Weighted clusters for the transverse-field Ising antiferromagnet on the ruby lattice with centred squares, J = (1, 1, 1), h = 0.8

Spins 1/2 with Pauli matrices X, Y, Z sit on the infinite ruby lattice with centred squares. Its 2D cell has nine sites (A1 to A6, B1 to B3), and A4(0,1) is A4 shifted by (0,1) cells. Each cell's 24 bonds form three symmetry classes:
class 1, J₁ = 1: A1–A3, A1–A5, A2–A4, A2–A6, A3–A5, A4–A6 (making triangles)
class 2, J₂ = 1: A1–A2, A1–A4(0,1), A2–A3(−1,0), A3–A6(0,1), A4–A5(−1,0), A5–A6 (making hexagons)
class 3, J₃ = 1: A1–B1, A1–B2, A2–B1, A2–B3(−1,0), A3–B2, A3–B3, A4–B2(0,−1), A4–B3(−1,0), A5–B1, A5–B3, A6–B1, A6–B2(0,−1) (spokes, making a connected net)
H = Σ J ZᵢZⱼ − h Σ Xᵢ counts each bond once, with h = 0.8. Bound the ground-state energy per site, e.

Bounds are rounded outwards (lower ones down, upper ones up). Unless stated otherwise, gaps and percentages come from the printed numbers.

Let z₁, z₂, z₃ be the means of ⟨ZZ⟩ over each class and x(A), x(B) those of ⟨X⟩ over each letter's sites. Then e = (2/3)z₁ + (2/3)z₂ + (4/3)z₃ − (8/15)x(A) − (4/15)x(B). A site's X term anticommutes with its half of its bonds, of norm 3 at an A site and 2 at a B site. Their squares add, so e ≥ −(2/3)√(0.8² + 3²) − (1/3)√(0.8² + 2²) ≥ −2.7880.

Any state bounds e from above. These repeat a unit along the given cell vectors, perhaps with commuting or disjoint gates on top, so that interval arithmetic can evaluate them on the infinite lattice.
optimized unit | repeated by | e ≤
nine unentangled spins | (1,0) (0,1) | −1.2381
nine spins with 24 commuting gates exp(−iθSᶻSᶻ), one a bond, in local axes | (1,0) (0,1) | −1.2716
one 16-site and one 11-site cluster | (1,0) (1,−3) | −1.2690
one 16-site and one 11-site cluster joined by five 4-site gates | (1,0) (1,−3) | −1.2887

For Anderson's cluster bound, spread one cell's total couplings, 6 for z₁, 6 for z₂, 12 for z₃, −4.8 for x(A) and −2.4 for x(B), over the matching terms in a cluster, to make an operator W. Averaged over its symmetry copies, ⟨W⟩ = 9e in the ground state, so e ≥ λ/9 for its lowest eigenvalue λ. The weights can be tuned, and other terms added with weights that cancel over equivalent places, since neither changes that average. These are five of 38 clusters tried with tuned weights, each the best trade-off of bound and simplicity in its size range, except IV, picked as a weaker contrast:
I, A1 with two of its six neighbours and three further sites: A1, A3, A5, B3, A2(1,0), A4(1,0)
II, a class-3 bond with its six neighbours: A1, B1, A5, A2, A6, A3, B2, A4(0,1)
III, a triangle with its eight neighbours: A1, A2, B1, A5, A6, A3, A4, B2, B3(−1,0), A3(−1,0), A4(0,1)
IV, B1 with its four neighbours and six further sites: B1, A1, A2, A5, A6, A3, A4, B2, B3, B2(0,−1), B3(−1,0)
V, a triangle with its seven neighbours and three further sites: A1, A5, B1, A3, A2, A6, A4, B2, B3, A4(1,0), A4(0,1), A3(−1,0), A3(0,−1)

The table has certified lower bounds on e, with the number of free weights in brackets. The gap is from a row's best bound to the best trial state's energy, relative to that energy's magnitude, 1.2887.
cluster | sites | bonds by class | equal weights | tuned weights | added pair terms | added three-site terms | gap | seconds
I | 6 | 4+2+4 | −1.4581 | −1.3777 (5) | −1.3724 (11) | −1.3716 (29) | 6.4% | 0.3
II | 8 | 4+3+7 | −1.5155 | −1.3564 (17) | −1.3343 (57) | not run | 3.5% | 1
III | 11 | 6+4+10 | −1.4779 | −1.3447 (12) | −1.3278 (43) | not run | 3.0% | 7
IV | 11 | 6+2+12 | −1.6799 | −1.3704 (5) | −1.3414 (17) | −1.3391 (63) | 3.9% | 17
V | 13 | 6+6+10 | −1.5072 | −1.3416 (15) | −1.3231 (78) | not run | 2.7% | 67
On V, tuned weights close 76% of the gap from −1.5072 and added pair terms 8.5%. The 8 sites of II beat the 11 of IV by 0.0048.

Number the sites of III from 1 to 11. Each row's terms share its weight evenly.
for | terms | equal weight | mean in a ground state of that W | tuned weight
z₁ | 1–4, 2–5 | 2 | −0.750 | 2.32
z₁ | 1–6, 2–7 | 2 | 0.100 | 1.91
z₁ | 4–6, 5–7 | 2 | −0.299 | 1.77
z₂ | 1–2 | 1.5 | −0.861 | 2.7
z₂ | 1–11, 2–10 | 3 | −0.681 | 1.94
z₂ | 4–5 | 1.5 | −0.799 | 1.36
z₃ | 1–3, 2–3 | 2.4 | −0.050 | 5.64
z₃ | 1–8, 2–9 | 2.4 | −0.152 | 1.49
z₃ | 3–4, 3–5 | 2.4 | −0.074 | 3.63
z₃ | 6–8, 7–9 | 2.4 | −0.680 | 0.08
z₃ | 8–11, 9–10 | 2.4 | −0.111 | 1.16
x(A) | 1, 2 | −1.2 | 0.311 | −3.35
x(A) | 4, 5 | −1.2 | 0.408 | −1.15
x(A) | 6, 7 | −1.2 | 0.692 | 0
x(A) | 10, 11 | −1.2 | 0.634 | −0.3
x(B) | 3 | −0.8 | 0.942 | −2.25
x(B) | 8, 9 | −1.6 | 0.690 | −0.15
Equal weights let z₃ be −0.680 on 6–8 but −0.050 on the equivalent 1–3. Tuning gives these two terms the weights 0.040 and 2.8, and both means become −0.184 in a mixture of the tuned W's lowest states. With these rounded weights, interval Cholesky factorization proves W ≥ −12.1023, so e ≥ −1.3447.

That optimum still tells apart operators that the lattice makes equivalent. Added terms equalize the sets (a), (b) and (c) in turn, each the best of up to four tried, using seven of the 31 further free weights.
set | added terms | mean just before its turn | weight
(a) | Y₁Y₃, Y₂Y₃ | 0.224 | 0.28
(a) | Y₁Y₈, Y₂Y₉ | 0.151 | −0.32
(a) | Y₃Y₄, Y₃Y₅ | 0.222 | 0.06
(a) | Y₆Y₈, Y₇Y₉ | 0.022 | −0.28
(a) | Y₉Y₁₀, Y₈Y₁₁ | 0.348 | 0.26
(b) | Y₁Y₄, Y₂Y₅ | 0.100 | −0.42
(b) | Y₁Y₆, Y₂Y₇ | 0.158 | 0.17
(b) | Y₄Y₆, Y₅Y₇ | 0.318 | 0.25
(c) | Y₁Y₅, Y₂Y₄ | −0.059 | 0.16
(c) | Y₆Y₁₁, Y₇Y₁₀ | −0.271 | −0.16
The 17 earlier weights are now 2.1, 2.07, 1.83, 2.92, 2.01, 1.07, 5.79, 1.74, 2.96, −0.02, 1.53, −3.31, −0.77, −0.37, −0.35, −2.04, −0.36. With this rounding, W ≥ −11.9990, so e ≥ −1.3333, a gain of 0.0114. With unrounded weights, the three steps bring 42%, 42% and 16% of the gain. The table's −1.3278 comes from a separate certificate, with all 43 free weights tuned to seven decimals.

The best lower bound is the table's entry for V with added pair terms, whose certificate isn't printed. So −1.3231 ≤ e ≤ −1.2887, which is 0.0506 to 0.0850 below the unentangled state's −1.2381. Diagonalizing 9 sites with periods (1,0) (0,1) gives an uncertified −1.3183.
uncertified mean | optimum of cluster V | best trial state | difference × coefficient in e
z₁ | −0.3029 | −0.3020 | 0.0006
z₂ | −0.5238 | −0.3078 | 0.1440
z₃ | −0.1839 | −0.2919 | −0.1440
x(A) | 0.5759 | 0.5809 | −0.0027
x(B) | 0.8231 | 0.6870 | 0.0363
The last column adds up to 0.0342, which differs from cluster V's gap of 0.0344 owing to rounding.

Retuning cluster III, without added terms, at other values of h gives these bounds, beside some of its uncertified means:
h | e ≥ | x(A) | x(B)
0.2 | −0.9844 | 0.43 | 0.67
0.4 | −1.0929 | 0.49 | 0.74
0.6 | −1.2134 | 0.55 | 0.79
1 | −1.4855 | 0.66 | 0.86
1.2 | −1.6348 | 0.71 | 0.88
1.6 | −1.9540 | 0.79 | 0.91
Used as a trial state at another h, the original ground state has energy e + (−(2/3)x(A) − (1/3)x(B))(h − 0.8), which can't be below that row's bound. Since e ≤ −1.2887, h = 1.6 gives (2/3)x(A) + (1/3)x(B) ≤ (−1.9540 + 1.2887)/(−0.8) ≤ 0.832 and h = 0.2 gives (2/3)x(A) + (1/3)x(B) ≥ (−0.9844 + 1.2887)/0.6 ≥ 0.507.